Is the ground state in a magnetic field rotationally symmetric?

(a) A particle in the plane has H = −∇² − BL + B²r²/4 + v, with L its angular momentum, B = 1 and v = r²/4 + 4/r⁴. Let E(m) be its lowest energy with L = m. Without a field the ground state has m = 0. Prove or refute that it still has.
(b) As in (a), with B = 4.
(c) As in (a), with B = 6.

Bounds are rounded outwards (lower ones down, upper ones up). Differences and percentages come from the rounded numbers as printed.

(a) For ψ = rᵐe^(imθ)f(r) with m ≥ 0, f is a radial function in 2m + 2 dimensions with V = v + B²r²/4 − mB, and E(−m) = E(m) + 2mB.

For m = 2, V = r²/2 − 2 + 4/r⁴. Take f = φ = r e^(−3r²/8), so that f′/φ = 1/r − 3r/4. Averaging over the normalized φ², ⟨rⁿ⁺²⟩/⟨rⁿ⟩ = 2(n + 8)/3, so ⟨1/r⁴⟩ = 3/32, ⟨1/r²⟩ = 1/4 and ⟨r²⟩ = 16/3. Then
  kinetic = ⟨9r²/16 − 3/2 + 1/r²⟩ = 3 − 3/2 + 1/4 = 7/4
  potential = ⟨r²/2 − 2 + 4/r⁴⟩ = 8/3 − 2 + 3/8 = 25/24
and E(2) ≤ 7/4 + 25/24 = 67/24 < 2.80.

For m = 0, V = r²/2 + 4/r⁴. For real W(r), integrating ‖ψ′ + Wψ‖² by parts gives H = A†A + U, with A = d/dr + W and U = V + div W − W², where div W = W′ + W/r (it is enough to treat ψ that vanish near r = 0). As A†A ≥ 0, E(0) ≥ inf U, and a number lies under U if the difference can be written with no negative term. With W = b + a/r, U = r²/2 − b² + (b − 2ab)/r − a²/r² + 4/r⁴, and inf U is largest near a = −4.70 and b = 2.75. For W = 13/5 − 22/(5r),
  div W = 13/(5r) and W² = 169/25 − 572/(25r) + 484/(25r²)
  U = r²/2 − 169/25 + 637/(25r) − 484/(25r²) + 4/r⁴
  r⁴(U − 84/25) = r⁶/2 − 253r⁴/25 + 637r³/25 − 484r²/25 + 4 = (r − 2)²[(r − 1)²(r²/2 + 3r + 1) + 19r²/50] + 3r²/25 ≥ 0
so E(0) ≥ 84/25 = 3.36.

So the claim is false. Uncertified, the levels for m = 0 to 4 are 3.626, 2.941, 2.779, 2.930 and 3.225. The proved E(0) − E(2) ≥ 3.36 − 2.8 = 0.56 is 66% of the numerical difference.

(b) For m = 5, V = 17r²/4 − 20 + 4/r⁴. Take f = φ = e^(−r²), so that f′/φ = −2r. Averaging over the normalized φ², ⟨rⁿ⁺²⟩/⟨rⁿ⟩ = (n + 12)/4, so ⟨1/r⁴⟩ = 1/5 and ⟨r²⟩ = 3. Then
  kinetic = ⟨4r²⟩ = 12
  potential = ⟨17r²/4 − 20 + 4/r⁴⟩ = 51/4 − 20 + 4/5 = −129/20
and E(5) ≤ 12 − 129/20 = 111/20 = 5.55.

For m = 0, V = 17r²/4 + 4/r⁴. With W = ar, U = (17/4 − a²)r² + 2a + 4/r⁴, and inf U is largest near a = 0.771. For W = r,
  div W = 2 and W² = r²
  U = 13r²/4 + 2 + 4/r⁴
  r⁴(U − 17/2) = 13r⁶/4 − 13r⁴/2 + 4 = (r² − 4/3)²(13r²/4 + 13/6) + 4/27 ≥ 0
so E(0) ≥ 17/2 = 8.5.

So the claim is false. Uncertified, the levels for m = 0 to 5 are 12.933, 9.620, 7.546, 6.384, 5.790 and 5.511. The proved E(0) − E(5) ≥ 8.5 − 5.55 = 2.95 is 40% of the numerical difference.

(c) For m = 5, V = 37r²/4 − 30 + 4/r⁴. Take f = φ = r e^(−3r²/2), so that f′/φ = 1/r − 3r. Averaging over the normalized φ², ⟨rⁿ⁺²⟩/⟨rⁿ⟩ = (n + 14)/6, so ⟨1/r⁴⟩ = 3/10, ⟨1/r²⟩ = 1/2 and ⟨r²⟩ = 7/3. Then
  kinetic = ⟨9r² − 6 + 1/r²⟩ = 21 − 6 + 1/2 = 31/2
  potential = ⟨37r²/4 − 30 + 4/r⁴⟩ = 259/12 − 30 + 6/5 = −433/60
and E(5) ≤ 31/2 − 433/60 = 497/60 < 8.29.

For m = 0, V = 37r²/4 + 4/r⁴. With W = ar, U = (37/4 − a²)r² + 2a + 4/r⁴, and inf U is largest near a = 1.01. For W = r,
  div W = 2 and W² = r²
  U = 33r²/4 + 2 + 4/r⁴
  r⁴(U − 113/8) = 33r⁶/4 − 97r⁴/8 + 4 = (r² − 1)²(33r²/4 + 31/8) + (1/2)(r² − 1/2)² ≥ 0
so E(0) ≥ 113/8 > 14.12.

So the claim is false. Uncertified, the levels for m = 0 to 5 are 20.686, 15.594, 12.173, 10.056, 8.819 and 8.116. The proved E(0) − E(5) ≥ 14.12 − 8.29 = 5.83 is 46% of the numerical difference.